Li₂⁵⁺ at a bond length of 20, lowest δu state: a lower bound from the local energy, built term by term

An electron moves around two fixed nuclei on the z axis: A, of charge 3, at z = −10, and B, of charge 3, at z = 10. Its distances are a from A and b from B. E is the lowest level with angular momentum 2 about the z axis that is odd in z. In atomic units, without the constant Coulomb energy between A and B,
  H = −∇²/2 + V, with V = −3/a − 3/b.
A large variational calculation gives E ≈ −0.648971 (computed), and the continuum for this symmetry starts at 0. The task is to prove a lower bound without a basis set.

Use the prolate spheroidal coordinates λ = (a + b)/20 and μ = (a − b)/20, and let p = λ² − μ², so that λ ≥ 1, −1 ≤ μ ≤ 1 and V = −3λ/(5p). The lowest state is unique and has no nodes beyond those that its symmetry forces, so it is χ times a function of λ and μ that is even in μ, where χ = (x + iy)²z. As ∇²χ = 0, ∇²(χf) = χΔf, where Δf = ∇²f + 2∇χ·∇f/χ. Then
  |∇λ|² = (λ² − 1)/(100p), |∇μ|² = (1 − μ²)/(100p), ∇λ·∇μ = 0, Δλ = 2λ/(25p) − 1/(50λp), Δμ = 1/(50μp) − 2μ/(25p).

The local energy of φ = χ exp(−S) is
  W = Hφ/φ = V + ΔS/2 − |∇S|²/2.
For any state ψ of this form, integration by parts gives ⟨ψ|H − W|ψ⟩ = ∫|∇ψ − ψ∇φ/φ|²/2 ≥ 0, so E ≥ inf W (Barta's inequality). Here S must be finite inside the region. It may have cusps, but no kink across a surface, which would add a delta function to W. W is concave in the coefficients of S, so optimizing them is a convex problem with one constraint for each configuration, and only a few constraints are active. Adding a multiple of f to S changes W at the rate Δf/2 − ∇S·∇f. It can raise the best bound by at most its coefficient times the sum of these rates, weighted by the active constraints' Lagrange multipliers. Limits are for ε → 0⁺. Where W diverges, the constraint is that its leading coefficient is not negative, and the rates are those of that coefficient. The rates use the printed coefficients. Multipliers and optimized values are only computed. The multipliers add up to 1, apart from those where W diverges, and negligible ones are left out. “Proved” means that W ≥ the bound, with its denominators cleared, was verified rigorously for all configurations by Bernstein subdivision. Proved bounds are rounded down, and the gaps and their percentages come from the bounds and E as printed.

Start with S = αλ, for which
  W = −α/(100λp) − α²(λ² − 1)/(200p) + (α − 15)λ/(25p).
With α = 20, E ≥ −2 is proved, which leaves a gap of 1.4 to the computed E.
At the optimum, the active constraints are:
  (1) λ = 1/ε + 1, μ = 0 (far away, in the midplane): W → −α²/200, multiplier 1
  (2) λ = 1 + ε, μ = 1 (at B): εW → 0.015α − 0.3, multiplier 13

Each new term comes from a scan of simple ones, with constants sized from the variational wave function. Every candidate in turn is added, with all the coefficients roughly optimized, and one is picked by how much of the gap it closes, with a penalty for a long Δf. The other candidates shown are sampled afterwards, favouring those that gain, but leaving out any that beat it or nearly tie. Pairs of the candidates shown are tried too, though some may be skipped. A pair is kept only if it looks clearly better than those tried that include the term picked and have no tiny coefficient. The search also tries dropping a term that it added earlier, or changing any constant in it. These tries are reported only when they are adopted.

Round 1. About 18 candidates are tried for a term βf, including these:
  f = λμ², Δf = (3λ − μ²/λ − 5λμ²)/(50p).
  f = λ², Δf = 3(3λ² − 1)/(50p). It makes ε²W → −β²/50 at λ = 1/ε + 1, μ = 0, so β = 0.
  f = ln(1 + λ + μ) + ln(1 + λ − μ), Δf = (−2/(λ(1 + λ + μ)) + 2/(μ(1 + λ + μ)) + 8(λ − μ)/(1 + λ + μ) + (μ² − λ²)/(1 + λ + μ)² − 2/(λ(1 + λ − μ)) − 2/(μ(1 + λ − μ)) + 8(λ + μ)/(1 + λ − μ) + (μ² − λ²)/(1 + λ − μ)²)/(100p).
  f = 1/λ, Δf = −3/(50λp).
  f = ln(4 + μ) + ln(4 − μ), Δf = −(48 − 145μ² + 7μ⁴)/(50(λ² − μ²)(μ² − 16)²).
  f = μ²/λ, Δf = 3(1/λ − 4μ²/λ)/(50p).
With all the coefficients optimized again:
  f | rates at (1), (2) | weighted sum | best β | bound
  λμ² | 0, −0.015 | −0.20 | −6.3 | −1.00
  ln(1 + λ + μ) + ln(1 + λ − μ) | 0, 0.03 | 0.39 | 19 | −0.71
  1/λ | 0, −0.015 | −0.20 | −0.97 | −1.82
  ln(4 + μ) + ln(4 − μ) | 0, 0.002 | 0.026 | 74 | −0.67
  μ²/λ | 0, −0.045 | −0.59 | −5.5 | −0.70
Keep ln(4 + μ) + ln(4 − μ), so that S = αλ + β(ln(4 + μ) + ln(4 − μ)).
With β = 74 and α = 11.32, E ≥ −0.672 is proved, which leaves a gap of 0.023.
At the optimum, the active constraints are:
  (1) λ = 1.935, μ = 0.86 (11 from B): multiplier 0.59
  (2) λ = 1, μ = 0.86 (between A and B, 1.4 from B): multiplier 0.41
Constraint (2) lies on λ = 1, where
  W = 3(α − 20)/(100(1 − μ²)) + β/(100μ(1 − μ²)(4 + μ)) − βμ/(25(1 − μ²)(4 + μ)) − β/(100μ(1 − μ²)(4 − μ)) + βμ/(25(1 − μ²)(4 − μ)) − β/(200(4 + μ)²) − β/(200(4 − μ)²) − (β/(4 + μ) − β/(4 − μ))²/200.

Round 2. About 14 candidates are tried for a term γf, including these:
  f = ln(1.3 + μ) + ln(1.3 − μ), Δf = −2(507 − 1621μ² + 700μ⁴)/((100μ² − 169)²(λ² − μ²)).
  f = ln(0.5 + λ + μ) + ln(0.5 + λ − μ), Δf = (−2/(λ(0.5 + λ + μ)) + 2/(μ(0.5 + λ + μ)) + 8(λ − μ)/(0.5 + λ + μ) + (μ² − λ²)/(0.5 + λ + μ)² − 2/(λ(0.5 + λ − μ)) − 2/(μ(0.5 + λ − μ)) + 8(λ + μ)/(0.5 + λ − μ) + (μ² − λ²)/(0.5 + λ − μ)²)/(100p).
  f = ln(1 + λ + μ) + ln(1 + λ − μ).
  f = λ². It makes ε²W → −γ²/50 at λ = 1/ε + 1, μ = 0, so γ = 0.
  f = μ²/(2 + μ²), Δf = (6(1 − 3μ²)/(2 + μ²) + 2(13μ⁴ − 7μ²)/(2 + μ²)² + 8(μ⁴ − μ⁶)/(2 + μ²)³)/(100p).
  f = ln(0.5 + λ²), Δf = (6(3λ² − 1)/(0.5 + λ²) + 4(λ² − λ⁴)/(0.5 + λ²)²)/(100p).
The rates are left out, because not all their weighted sums are reliable.
With all the coefficients optimized again:
  f | best γ | bound
  ln(1.3 + μ) + ln(1.3 − μ) | −1.6 | −0.6607
  ln(0.5 + λ + μ) + ln(0.5 + λ − μ) | 0.12 | −0.6679
  ln(1 + λ + μ) + ln(1 + λ − μ) | 0.32 | −0.6679
  μ²/(2 + μ²) | −13 | −0.6533
  ln(0.5 + λ²) | 0.50 | −0.6679
Keep μ²/(2 + μ²), so that S = αλ + β(ln(4 + μ) + ln(4 − μ)) + γμ²/(2 + μ²).
With γ = −13, β = 23.2 and α = 11.138, E ≥ −0.6534 is proved, which leaves a gap of 0.0044.
At the optimum, the active constraints are:
  (1) λ = 1.834, μ = 0.82 (10 from B): multiplier 0.62
  (2) λ = 1, μ = 0.82 (between A and B, 1.8 from B): multiplier 0.38
  (3) λ = 1 + ε, μ = 1 (at B): εW → 3α/200 + β/500 − γ/150 − 3/10, multiplier 0.72

Round 3. Try other constants in the term ln(4 + μ) + ln(4 − μ), written as ln(1 + k + μ) + ln(1 + k − μ):
  k = 0.5: −0.6524
  k = 1: −0.6528
  k = 10: −0.6534
  k = 20: −0.6534
Keep k = 0.5, so that S = αλ + β(ln(1.5 + μ) + ln(1.5 − μ)) + γμ²/(2 + μ²).
With γ = −15.8, β = 1.174 and α = 11.13, E ≥ −0.6526 is proved, which leaves a gap of 0.0036.
At the optimum, the active constraints are:
  (1) λ = 1.833, μ = 0.77 (11 from B): multiplier 0.65
  (2) λ = 1, μ = 0.77 (between A and B, 2.3 from B): multiplier 0.22
  (3) λ = 1, μ = 0.93 (between A and B, 0.70 from B): multiplier 0.13

Round 4. About 11 candidates are tried for a term δf, including these:
  f = λ². It makes ε²W → −δ²/50 at λ = 1/ε + 1, μ = 0, so δ = 0.
  f = μ²/λ.
  f = μ²/(0.2 + μ²), Δf = (3 − 14μ² − 25μ⁴)/(10(1 + 5μ²)³(λ² − μ²)).
  f = 1/λ.
  f = ln(1 + λ + μ) + ln(1 + λ − μ).
  f = λμ².
With all the coefficients optimized again:
  f | rates at (1), (2), (3) | weighted sum | best δ | bound
  μ²/λ | 0.019, 0.027, −0.38 | −0.031 | −0.098 | −0.6516
  μ²/(0.2 + μ²) | 0.0019, 0.013, −0.040 | −0.0011 | −0.52 | −0.6522
  1/λ | 0.022, −0.074, −0.22 | −0.031 | −0.15 | −0.6496
  ln(1 + λ + μ) + ln(1 + λ − μ) | −0.056, 0.065, 0.34 | 0.022 | 0.29 | −0.6507
  λμ² | −0.0226, 0.115, 0.000462 | 0.011 | no gain (meaning under about 1% of what is left to gain)
Keep 1/λ, so that S = αλ + β(ln(1.5 + μ) + ln(1.5 − μ)) + γμ²/(2 + μ²) + δ/λ.
With δ = −0.15, γ = −15.7, β = 1.192 and α = 11.003, E ≥ −0.64958 is proved, which leaves a gap of 0.00061.
At the optimum, the active constraints are:
  (1) λ = 1.196, μ = 0.76 (4.4 from B): multiplier 0.57
  (2) λ = 1.197, μ = 0.92 (2.8 from B): multiplier 0.36
  (3) λ = 1, μ = 0.92 (between A and B, 0.80 from B): multiplier 0.05
  (4) λ = 1, μ = 0.77 (between A and B, 2.3 from B): multiplier 0.02

Round 5. About 7 candidates are tried for a term ηf, including these:
  f = μ²/λ.
  f = μ²/(0.2 + μ²).
  f = λμ².
The rates are left out, because not all their weighted sums are reliable.
With all the coefficients optimized again:
  f | best η | bound
  μ²/λ | no gain
  μ²/(0.2 + μ²) | −0.52 | −0.64940
  λμ² | no gain
Keep μ²/(0.2 + μ²), so that S = αλ + β(ln(1.5 + μ) + ln(1.5 − μ)) + γμ²/(2 + μ²) + δ/λ + ημ²/(0.2 + μ²).
With η = −0.5, δ = −0.15, γ = −14.96, β = 1.3306 and α = 11.002, E ≥ −0.64942 is proved, which leaves a gap of 0.00045.
At the optimum, the active constraints are:
  (1) λ = 1.2, μ = 0.91 (2.9 from B): multiplier 0.71
  (2) λ = 1, μ = 0.71 (between A and B, 2.9 from B): multiplier 0.15
  (3) λ = 1.193, μ = 0.71 (4.8 from B): multiplier 0.13
  (4) λ = 1, μ = 0.9 (between A and B, 1.0 from B): multiplier 0.01

Round 6. Try other constants in the term ln(1.5 + μ) + ln(1.5 − μ), written as ln(1 + k + μ) + ln(1 + k − μ):
  k = 0.1: −0.65033
  k = 0.2: −0.64989
  k = 1: −0.64917
  k = 3: −0.64932
Keep k = 1, so that S = αλ + β(ln(2 + μ) + ln(2 − μ)) + γμ²/(2 + μ²) + δ/λ + ημ²/(0.2 + μ²).
With η = −1.06, δ = −0.145, γ = −12.8, β = 4.339 and α = 11.004, E ≥ −0.64919 is proved, which leaves a gap of 0.00022.
At the optimum, the active constraints are:
  (1) λ = 1.196, μ = 0.9 (3.0 from B): multiplier 0.54
  (2) λ = 1.2, μ = 0.7 (5.0 from B): multiplier 0.39
  (3) λ = 1, μ = 0.9 (between A and B, 1.0 from B): multiplier 0.07

Round 7. About 5 candidates are tried for a term ζf, including these:
  f = ln(0.5 + λ + μ) + ln(0.5 + λ − μ).
  f = 1/(1.3 + μ) + 1/(1.3 − μ), Δf = −520(507 − 1421μ² + 500μ⁴)/((100μ² − 169)³(λ² − μ²)).
  f = λμ².
With all the coefficients optimized again:
  f | rates at (1), (2), (3) | weighted sum | best ζ | bound
  ln(0.5 + λ + μ) + ln(0.5 + λ − μ) | −0.0188, −0.0366, 0.370 | 0.0015 | no gain
  1/(1.3 + μ) + 1/(1.3 − μ) | −0.034, 0.099, −0.11 | 0.013 | 0.011 | −0.649127
  λμ² | −0.036, 0.051, 0.058 | 0.0045 | no gain
Keep 1/(1.3 + μ) + 1/(1.3 − μ), so that S = αλ + β(ln(2 + μ) + ln(2 − μ)) + γμ²/(2 + μ²) + δ/λ + ημ²/(0.2 + μ²) + ζ(1/(1.3 + μ) + 1/(1.3 − μ)).
With ζ = 0.01, η = −1.07, δ = −0.145, γ = −12.58, β = 4.614 and α = 11.0033, E ≥ −0.649134 is proved, which leaves a gap of 0.00016.
A further scan has too few forms of term left, so stop here.

In all, S = 11.0033λ + 4.614(ln(2 + μ) + ln(2 − μ)) − 12.58μ²/(2 + μ²) − 0.145/λ − 1.07μ²/(0.2 + μ²) + 0.01(1/(1.3 + μ) + 1/(1.3 − μ))
gives E ≥ −0.649134. The gap is 0.012% of the first one, and 0.025% of the binding energy. Optimized, all the terms give −0.649127, and leaving out one that was added earlier would give:
  without ln(2 + μ) + ln(2 − μ): −0.65001
  without μ²/(2 + μ²): −0.6582
  without 1/λ: −0.6520
  without μ²/(0.2 + μ²): −0.64960